The saturation field of the spin-(½, 5/2) XX chain with single-ion anisotropy

Each cell n ∈ ℤ has spins aₙ and bₙ of lengths ½ and 5/2 (ħ = 1), and

H = H₀ − h Sᶻ_total, with H₀ = Σₙ [−(aˣₙbˣₙ + aʸₙbʸₙ) − (bˣₙaˣₙ₊₁ + bʸₙaʸₙ₊₁) − 0.25 (bᶻₙ)²].

Bracket h_sat, the least h at which the polarized state is a ground state.

Upper bounds are rounded up.

The polarized state has ⟨H₀⟩ = −1.5625 per cell. A magnon (one spin lowered by a step) of momentum k costs an eigenvalue of h + T, where the Hermitian matrix T has

T_aa = 0, T_bb = 1, T_ab = −0.5√5 (1 + e^(−ik)).

With u = cos k, det(h + T) = h² + h − 2.5u − 2.5. This is h² + h − 5 at k = 0 and h(h + 1) at k = π. Over all k, the largest root in h occurs at k = 0. Below it a magnon lowers the energy, so h_sat ≥ h₁ = (−1 + √21)/2 ≈ 1.791288.

For each spin let ν = s − Sᶻ and β = S⁺/√(2s). Then, summing the quadratic form over sites, H = const + β†(h + T)β + V, with

V = Σₙ (h − 0.25) ν(bₙ)(ν(bₙ) − 1)/5.

Every part is nonnegative at h₁, so h_sat = h₁ exactly.

For comparison, H is the sum of the translates of

K = −(aˣ₁bˣ₁ + aʸ₁bʸ₁) − (bˣ₁aˣ₂ + bʸ₁aʸ₂) − (1/4) (bᶻ₁)² − h[(1/2) (aᶻ₁ + aᶻ₂) + bᶻ₁],

whose polarized state lies below all its states with 1, 2, 3 and 4 magnons beyond h ≈ 1.79129, 1.285, 0.634 and 0.441 respectively (no larger number needs more than the highest of these), so h_sat ≤ 1.79129.

With coupling g on (bᶻₙ)², the cluster a₁…a₃ confirms each h₁ as h_sat to 0.00001:

g | h₁ | reached at
−0.125 | 2 | k = 0
−0.375 | (−3 + √89)/4 ≈ 1.6085 | k = 0
−0.5 | −1 + √6 ≈ 1.4495 | k = 0
−0.75 | (−3 + √29)/2 ≈ 1.1926 | k = 0
−1 | 1 | k = 0